The saturation field of a Heisenberg magnet on a graph of six sites and ten bonds

Site i has spin sᵢ and spin vector Sᵢ (ħ = 1). When −BΣᵢ Sᵢᶻ is added, the fully polarized state is a ground state exactly when B ≥ B*. Enclose B* for
  (a) H = S₁·S₂ + S₁·S₃ + S₁·S₄ + S₂·S₅ + S₂·S₆ + S₃·S₄ + S₃·S₅ + S₃·S₆ + S₄·S₅ + S₄·S₆, with spin 1 on sites 1, 5 and 6; 1/2 on sites 2, 3 and 4
  (b) H = S₁·S₂ + S₁·S₃ + S₁·S₄ + S₂·S₅ + S₂·S₆ + S₃·S₄ + S₃·S₅ + S₃·S₆ + S₄·S₅ + S₄·S₆, with spin 3/2 on sites 1, 2, 5 and 6; 1/2 on sites 3 and 4
  (c) H = S₁·S₂ + S₁·S₃ + S₁·S₄ + S₂·S₅ + S₂·S₆ + S₃·S₄ + S₃·S₅ + S₃·S₆ + S₄·S₅ + S₄·S₆, with all spins 5/2

Bounds are rounded outwards (lower ones down, upper ones up). Percentages come from the rounded numbers as printed.

(a) Put nᵢ = sᵢ − Sᵢᶻ ≥ 0 and let J be the couplings. Counted from the polarized state, the energy is Σ Jnᵢnⱼ + Σ (B − Σⱼ Jsⱼ)nᵢ plus the transverse exchange. With |A|² = A†A, that exchange is the cross part of W/2, where
  W = (1/3)|3S₁⁺ + S₂⁺ + S₃⁺ + S₄⁺|² + (1/3)|S₂⁺ + S₃⁺ + S₄⁺ + 3S₅⁺|² + (1/3)|S₂⁺ + S₃⁺ + S₄⁺ + 3S₆⁺|² + |−S₂⁺ + S₃⁺|² + |S₂⁺ − S₄⁺|².
The rest of W is Σ κᵢSᵢ⁻Sᵢ⁺, and Sᵢ⁻Sᵢ⁺ = nᵢ(2sᵢ + 1 − nᵢ) ≤ 2sᵢnᵢ. Both W and Σ Jnᵢnⱼ are nonnegative and can be dropped. So no number of flips lowers the energy once B ≥ Σⱼ Jsⱼ + κᵢsᵢ at every site:
site | Σⱼ Jsⱼ | κᵢ | field
1 | 3/2 | 3 | 9/2
2 | 3 | 1/3 + 1/3 + 1/3 + 1 + 1 = 3 | 9/2
3 | 7/2 | 1/3 + 1/3 + 1/3 + 1 = 2 | 9/2
4 | 7/2 | 1/3 + 1/3 + 1/3 + 1 = 2 | 9/2
5 | 3/2 | 3 | 9/2
6 | 3/2 | 3 | 9/2
So B* ≤ 9/2.

One magnon, made by Σ uᵢSᵢ⁻, lowers the energy if B < Σ Jsᵢsⱼ(uᵢ − uⱼ)²/Σ sᵢuᵢ². With u = (−1, 2, 2, 2, −1, −1),
  B* ≥ [(9/2)·3²]/[3·1² + (3/2)·2²] = 9/2 = 4.5. The bounds meet, so B* = 9/2 = 4.5.

(b) Now
  W = (1/3)|3S₁⁺ + S₂⁺ + S₃⁺ + S₄⁺|² + (1/3)|S₂⁺ + S₃⁺ + S₄⁺ + 3S₅⁺|² + (1/9)|3S₂⁺ − 2S₃⁺ − 2S₄⁺ + 3S₆⁺|² + (1/18)|5S₃⁺ + 5S₄⁺ + 6S₆⁺|² + (3/2)|S₃⁺ − S₄⁺|².
It is enough that B reach these fields:
site | Σⱼ Jsⱼ | κᵢ | field
1 | 5/2 | 3 | 7
2 | 9/2 | 1/3 + 1/3 + 1 = 5/3 | 7
3 | 5 | 1/3 + 1/3 + 4/9 + 25/18 + 3/2 = 4 | 7
4 | 5 | 1/3 + 1/3 + 4/9 + 25/18 + 3/2 = 4 | 7
5 | 5/2 | 3 | 7
6 | 5/2 | 1 + 2 = 3 | 7
So B* ≤ 7.

With u = (−3, 5, 5, 5, −3, −3),
  B* ≥ [(45/4)·8²]/[(9/2)·3² + (5/2)·5²] = 720/103 ≥ 6.9902.

Hence 6.9902 ≤ B* ≤ 7, a gap of 0.14% of the lower bound. Numerically (uncertified) B* ≈ 7.00000, so the lower bound has all of the slack.

(c) Now
  W = (1/3)|3S₁⁺ + S₂⁺ + S₃⁺ + S₄⁺|² + (1/3)|S₂⁺ + S₃⁺ + S₄⁺ + 3S₅⁺|² + (1/3)|S₂⁺ + S₃⁺ + S₄⁺ + 3S₆⁺|² + |−S₂⁺ + S₃⁺|² + |S₂⁺ − S₄⁺|².
It is enough that B reach these fields:
site | Σⱼ Jsⱼ | κᵢ | field
1 | 15/2 | 3 | 15
2 | 15/2 | 1/3 + 1/3 + 1/3 + 1 + 1 = 3 | 15
3 | 10 | 1/3 + 1/3 + 1/3 + 1 = 2 | 15
4 | 10 | 1/3 + 1/3 + 1/3 + 1 = 2 | 15
5 | 15/2 | 3 | 15
6 | 15/2 | 3 | 15
So B* ≤ 15.

With u = (1, −1, −1, −1, 1, 1),
  B* ≥ [(225/4)·2²]/[15·1²] = 15. The bounds meet, so B* = 15.